Weighted clusters for the spin-1/2 XXZ model on the bilayer triangular lattice, J = (−1, 1), Δ = −0.5

Spins 1/2 sit on the infinite bilayer triangular lattice. Its 2D cell has two sites (A1, A2), and A1(1,0) is A1 shifted by (1,0) cells. Each cell's seven bonds form two symmetry classes:
class 1, J₁ = −1: A1–A1(1,0), A1–A1(0,1), A1–A1(1,−1), A2–A2(1,0), A2–A2(0,1), A2–A2(1,−1) (in a layer, making separate nets)
class 2, J₂ = 1: A1–A2 (rungs, making dimers)
H = Σ J (SˣᵢSˣⱼ + SʸᵢSʸⱼ + Δ SᶻᵢSᶻⱼ) counts each bond once, with Δ = −0.5 and ħ = 1. Bound the ground-state energy per site, e.

Bounds are rounded outwards (lower ones down, upper ones up). Unless stated otherwise, gaps and percentages come from the printed numbers.

Let t₁, t₂ be the means of ⟨SˣSˣ + SʸSʸ⟩ over each class and z₁, z₂ those of ⟨SᶻSᶻ⟩ over each class. Then e = −3t₁ + 0.5 t₂ + 1.5 z₁ − 0.25 z₂. One bond splits by its total Sᶻ, with levels −0.625, 0.375, 0.125 in class 1; −0.375, 0.625, −0.125 in class 2. Term by term, e ≥ −3 × 0.625 − (1/2) × 0.375 = −2.0625.

Any state bounds e from above. These repeat a unit along the given cell vectors, perhaps with commuting or disjoint gates on top, so that interval arithmetic can evaluate them on the infinite lattice.
optimized unit | repeated by | e ≤
two unentangled spins | (1,0) (0,1) | −0.875 + 10⁻⁶
two spins with 7 commuting gates exp(−iθSᶻSᶻ), one a bond, in local axes | (1,0) (0,1) | −0.9501
two 12-site clusters | (4,−4) (1,2) | −0.9232
one 14-site cluster joined by two 4-site and two 3-site gates | (2,−3) (1,2) | −0.9452

For Anderson's cluster bound, spread one cell's total couplings, −6 for t₁, 1 for t₂, 3 for z₁ and −0.5 for z₂, over the matching terms in a cluster, to make an operator W. Averaged over its symmetry copies, ⟨W⟩ = 2e in the ground state, so e ≥ λ/2 for its lowest eigenvalue λ. The weights can be tuned, and other terms added with weights that cancel over equivalent places, since neither changes that average. These are six of 42 clusters tried with tuned weights, each the best trade-off of bound and simplicity in its size range, except V, picked as a weaker contrast:
I, a class-1 bond with three of its ten neighbours: A1, A1(1,0), A2, A1(0,1), A1(1,−1)
II, A1 with six of its seven neighbours: A1, A1(−1,0), A1(0,−1), A1(−1,1), A1(0,1), A1(1,−1), A2
III, A1 with its seven neighbours and one further site: A1, A1(−1,0), A1(0,−1), A1(−1,1), A1(1,0), A1(0,1), A1(1,−1), A2, A2(−1,0)
IV, a class-1 bond with its ten neighbours: A1, A1(1,0), A1(0,1), A1(1,−1), A2, A2(1,0), A1(−1,0), A1(2,0), A1(0,−1), A1(1,1), A1(−1,1), A1(2,−1)
V, a class-1 triangle with six of its twelve neighbours and three further sites: A1, A1(1,0), A1(0,1), A1(1,1), A1(1,−1), A1(−1,1), A2, A2(1,0), A2(0,1), A2(1,1), A2(1,−1), A2(−1,1)
VI, a class-1 bond with its ten neighbours and two further sites: A1, A1(1,0), A1(0,1), A1(1,−1), A2, A2(1,0), A2(0,1), A2(1,−1), A1(−1,0), A1(2,0), A1(0,−1), A1(1,1), A1(−1,1), A1(2,−1)

The table has certified lower bounds on e, with the number of free weights in brackets. The gap is from a row's best bound to the best trial state's energy, relative to that energy's magnitude, 0.9501.
cluster | sites | bonds by class | equal weights | tuned weights | added pair terms | added four-site terms | gap | seconds
I | 5 | 5+1 | −1.2043 | −1.1797 (4) | −1.1764 (6) | −1.1763 (10) | 24% | 0.1
II | 7 | 9+1 | −1.1175 | −1.0695 (8) | −1.0652 (16) | −1.0623 (122) | 12% | 0.5
III | 9 | 13+2 | −1.1033 | −1.0370 (16) | −1.0236 (34) | not run | 7.7% | 0.7
IV | 12 | 20+2 | −1.0746 | −1.0139 (12) | −1.0019 (30) | not run | 5.5% | 4
V | 12 | 18+6 | −1.0860 | −1.0628 (4) | −1.0626 (6) | −1.0623 (89) | 12% | 3
VI | 14 | 24+4 | −1.0661 | −1.0076 (16) | −0.9951 (46) | not run | 4.7% | 32
On VI, tuned weights close 50% of the gap from −1.0661 and added pair terms 11%. The 9 sites of III beat the 12 of V by 0.0387.

Number the sites of IV from 1 to 12. Each row's terms share its weight evenly.
for | terms | equal weight | mean in a ground state of that W | tuned weight
t₁ | 1–2 | −0.3 | 0.254 | −3.2
t₁ | 1–3, 1–4, 2–3, 2–4 | −1.2 | 0.266 | −1.1
t₁ | 1–7, 2–8 | −0.6 | 0.271 | −1.1
t₁ | 1–9, 1–11, 2–10, 2–12 | −1.2 | 0.276 | −1.6
t₁ | 3–10, 3–11, 4–9, 4–12 | −1.2 | 0.298 | 0.4
t₁ | 5–6 | −0.3 | 0.391 | 0.1
t₁ | 7–9, 7–11, 8–10, 8–12 | −1.2 | 0.320 | 0.5
t₂ | 1–5, 2–6 | 1 | −0.236 | 1
z₁ | 1–2 | 0.15 | −0.028 | −2
z₁ | 1–3, 1–4, 2–3, 2–4 | 0.6 | −0.035 | 1.5
z₁ | 1–7, 2–8 | 0.3 | −0.034 | 0.5
z₁ | 1–9, 1–11, 2–10, 2–12 | 0.6 | −0.038 | 1.6
z₁ | 3–10, 3–11, 4–9, 4–12 | 0.6 | −0.072 | 0.6
z₁ | 5–6 | 0.15 | −0.142 | 0.2
z₁ | 7–9, 7–11, 8–10, 8–12 | 0.6 | −0.090 | 0.6
z₂ | 1–5, 2–6 | −0.5 | −0.022 | −0.5
Equal weights let t₁ be 0.254 on 1–2 but 0.391 on the equivalent 5–6. Tuning gives these two terms the weights −3.2 and 0.10, and both means become 0.279 in a mixture of the tuned W's lowest states. For total Sᶻ = 0, 1, 2, 3, 4, W's lowest levels are −2.0280, −2.0164, −1.9486, −1.8179, −1.5955, and no other sector goes below the least of them. With these rounded weights, interval Cholesky factorization proves W ≥ −2.0281, so e ≥ −1.0141. The table's −1.0139 comes from a separate certificate, with the weights tuned to seven decimals.

That optimum still tells apart operators that the lattice makes equivalent. Added terms equalize the sets (a), (b) and (c) in turn, each the best of up to four tried, using eight of the 18 further free weights.
set | added terms | mean just before its turn | weight
(a) | Sᶻ₁Sᶻ₆, Sᶻ₂Sᶻ₅ | −0.001 | 0.92
(a) | Sᶻ₃Sᶻ₅, Sᶻ₃Sᶻ₆, Sᶻ₄Sᶻ₅, Sᶻ₄Sᶻ₆ | −0.027 | −0.52
(a) | Sᶻ₅Sᶻ₇, Sᶻ₆Sᶻ₈ | −0.024 | −0.13
(a) | Sᶻ₅Sᶻ₉, Sᶻ₆Sᶻ₁₀, Sᶻ₅Sᶻ₁₁, Sᶻ₆Sᶻ₁₂ | −0.046 | −0.27
(b) | SˣSˣ + SʸSʸ on 1–8, 2–7 | 0.250 | −0.68
(b) | SˣSˣ + SʸSʸ on 3–9, 3–12, 4–10, 4–11 | 0.265 | 0.62
(b) | SˣSˣ + SʸSʸ on 9–12, 10–11 | 0.253 | 0.06
(c) | SˣSˣ + SʸSʸ on 1–10, 1–12, 2–9, 2–11 | 0.250 | −0.97
(c) | SˣSˣ + SʸSʸ on 3–4 | 0.265 | 0.47
(c) | SˣSˣ + SʸSʸ on 3–7, 3–8, 4–7, 4–8 | 0.257 | 0.58
(c) | SˣSˣ + SʸSʸ on 9–11, 10–12 | 0.254 | −0.08
The 16 earlier weights are now −1.62, −3.8, −0.49, −1.03, 0.48, 0.2, 0.26, 1, −0.33, −1.35, 1.4, 2.45, 0.12, 0.15, 0.56, −0.5. With this rounding, W ≥ −2.0073, so e ≥ −1.0037, a gain of 0.0104. With unrounded weights, the three steps bring 67%, 5% and 28% of the gain. The table's −1.0019 comes from a separate certificate, with all 30 free weights tuned to seven decimals.

The best lower bound is the table's entry for VI with added pair terms, whose certificate isn't printed. So −0.9951 ≤ e ≤ −0.9501, which is 0.0751 to 0.1201 below the unentangled state's −0.875. Quantum Monte Carlo on 968 sites at temperature 1/40 gives an uncertified −0.9587 ± 0.0004, 81% of the way from the lower bound to the upper.
uncertified mean | optimum of cluster VI | best trial state | difference × coefficient in e
t₁ | 0.2749 | 0.2646 | 0.0309
t₂ | −0.2476 | −0.2344 | 0.0066
z₁ | −0.0334 | −0.0276 | 0.0087
z₂ | −0.0139 | −0.0091 | −0.0012
The last column adds up to 0.0450, which is cluster VI's gap.

Retuning cluster IV, without added terms, at other values of Δ gives these bounds, beside its uncertified means:
Δ | e ≥ | t₁ | t₂ | z₁ | z₂
−1.1 | −1.0902 | 0.27 | −0.22 | −0.04 | 0.02
−0.9 | −1.0625 | 0.28 | −0.23 | −0.04 | 0.01
−0.7 | −1.0371 | 0.28 | −0.24 | −0.04 | 0.005
−0.3 | −0.9928 | 0.28 | −0.25 | −0.03 | −0.01
−0.1 | −0.9740 | 0.28 | −0.26 | −0.03 | −0.02
0.3 | −0.9462 | 0.27 | −0.29 | −0.02 | −0.04
Used as a trial state at another Δ, the original ground state has energy e + (−3z₁ + 0.5 z₂)(Δ + 0.5), which can't be below that row's bound. Since e ≤ −0.9501, Δ = 0.3 gives −3z₁ + 0.5 z₂ ≥ (−0.9462 + 0.9501)/0.8 ≥ 0.004 and Δ = −1.1 gives −3z₁ + 0.5 z₂ ≤ (−1.0902 + 0.9501)/(−0.6) ≤ 0.234.